Bounds on the spin states of a tetrahedron of two-orbital ions with six electrons

The cluster has eight orbitals and six electrons, with model parameters in eV:
- ions A, B, C and D: orbitals a and b at ε = 0; U = 4, J = 0.8
Each atom has Σ εᵢnᵢ + U Σ nᵢ↑nᵢ↓, plus Kanamori's (U − 5J/2)nᵢnⱼ − 2J Sᵢ·Sⱼ + J(c†ᵢ↑c†ᵢ↓cⱼ↓cⱼ↑ + h.c.) for each pair of its orbitals. The hopping −t Σσ (c†ᵢσ cⱼσ + h.c.) has t = 1.4 for A(a)–B(a), B(a)–C(a), C(a)–D(a), A(a)–D(a), A(a)–C(a) and B(a)–D(a).

E(S) is this finite model's lowest energy with total spin S, measured from 3.2 eV, the rounded minimum without hopping. Which spin is lowest, and how much of the Hilbert space does a proof need?

Bounds are rounded outwards (lower ones down, upper ones up, after a tiny safety margin that can shift even round values). Differences and percentages come from the printed numbers.

Write n(s) for an atom with n electrons and spin s. The atomic multiplets used below are
- A, B, C and D: 1(1/2) at 0; 2(1) at 1.6; 2(0) at 3.2; 3(1/2) at 8

Sort the states of spin S into classes by the multiplet on each atom, merging classes that differ by a symmetry of the bond pattern. If a state's parts have lengths xₖ, then ⟨H⟩ ≥ Σ fₖxₖ² − 2Σ τₖₗxₖxₗ, where fₖ is class k's atomic energy and τₖₗ, for l < k, is the norm of the hopping between two classes. So this comparison matrix's lowest eigenvalue bounds E(S) from below. H also conserves the parity of the electron count in each of {A(a), B(a), C(a), D(a)}, A(b), B(b), C(b) and D(b), so each parity sector can have its own matrix, and E(S) is at least the least of their bounds. Numerically a lowest state lies in (even, odd, odd, odd, odd) for S = 0 and 3. There the matrix has four classes for S = 0 and one class for S = 3. Hopping within a class lowers f by the amount shown.

class | A B C D | f | τ to earlier rows, S = 0 | τ to earlier rows, S = 3 | x² at the bound, S = 0 | true weight
1 | 2(1) 2(1) 1(1/2) 1(1/2) | 0 | 4.20 within | 2.80 within | 0.584 | 0.669
2 | 2(1) 2(0) 1(1/2) 1(1/2) | 1.6 | 2.80 to 1, 1.98 within | no such state | 0.242 | 0.149
3 | 2(0) 2(0) 1(1/2) 1(1/2) | 3.2 | 2.97 to 2, 1.40 within | no such state | 0.047 | 0.041
4 | 3(1/2) 1(1/2) 1(1/2) 1(1/2) | 4.8 | 3.83 to 1, 2.42 to 2, 1.71 to 3 | no such state | 0.127 | 0.141

With their entries unrounded, the matrices' lowest eigenvalues are at least −7.793 and −2.801. Next, keep all states below a cut in f. Alone they give an upper bound. Keeping their coupling to the rest, whose own block is replaced by floors from its comparison matrix, gives a lower bound. For S = 0 the cuts keep 48, 148 and 552 of 1176 states. The last row is a verified diagonalization, and the others took 17 s in all.

method | E(0) | E(1) | E(2) | E(3)
classes by charge alone | ≥ −11.438 | ≥ −11.054 | ≥ −9.475 | ≥ −3.875
classes by multiplet | ≥ −13.613 | ≥ −14.482 | ≥ −11.057 | ≥ −3.875
classes by multiplet and parity | ≥ −10.264 | ≥ −11.214 | ≥ −8.447 | ≥ −2.801
cut at 1 eV | [−10.264, −4.199] | [−11.214, −4.199] | [−7.280, −4.199] | [−2.801, −2.799]
cut at 3 eV | [−10.264, −4.948] | [−10.717, −4.968] | [−6.935, −5.012] | [−2.801, −2.799]
cut at 6 eV | [−7.002, −7.001] | [−6.980, −6.979] | [−6.935, −6.934] | [−2.801, −2.799]
all states | [−7.0017, −7.0016] | [−6.9796, −6.9795] | [−6.9342, −6.9341] | [−2.8001, −2.7999]

For S = 0 the multiplet bound in the sector shown misses the last row's upper end by 0.7914 eV, or 11% of |E(0)|, which measures the gain from hopping. Making the true state's couplings between classes all negative changes nothing, so the slack comes from its parts not attaining the norms and floors. Finer classes needn't help: for S = 0, 1 and 2, splitting the charge classes by multiplet lowers the bound. The ground state is a singlet, and the triplet is 22.0 to 22.2 meV higher. Given its upper bound, the rows down to the cut at 6 eV already exclude the other spins shown. Comparing the bounds by multiplet and parity with each other would wrongly favour S = 1.

With every hopping scaled, the bound by multiplet and parity and a numerical eigenvector give these brackets.

factor | E(0) | E(1) | E(2) | E(3) | width/|E(0)|
0.25 | [−1.471, −1.358] | [−1.469, −1.339] | [−1.409, −1.298] | [−0.70001, −0.69999] | 8.3%
0.5 | [−3.637, −3.101] | [−4.006, −3.074] | [−3.418, −3.016] | [−1.40001, −1.39999] | 17%
1.5 | [−17.387, −11.077] | [−18.771, −11.061] | [−13.692, −11.027] | [−4.331, −4.199] | 57%
2 | [−24.619, −15.211] | [−26.426, −15.198] | [−19.000, −15.172] | [−5.926, −5.599] | 62%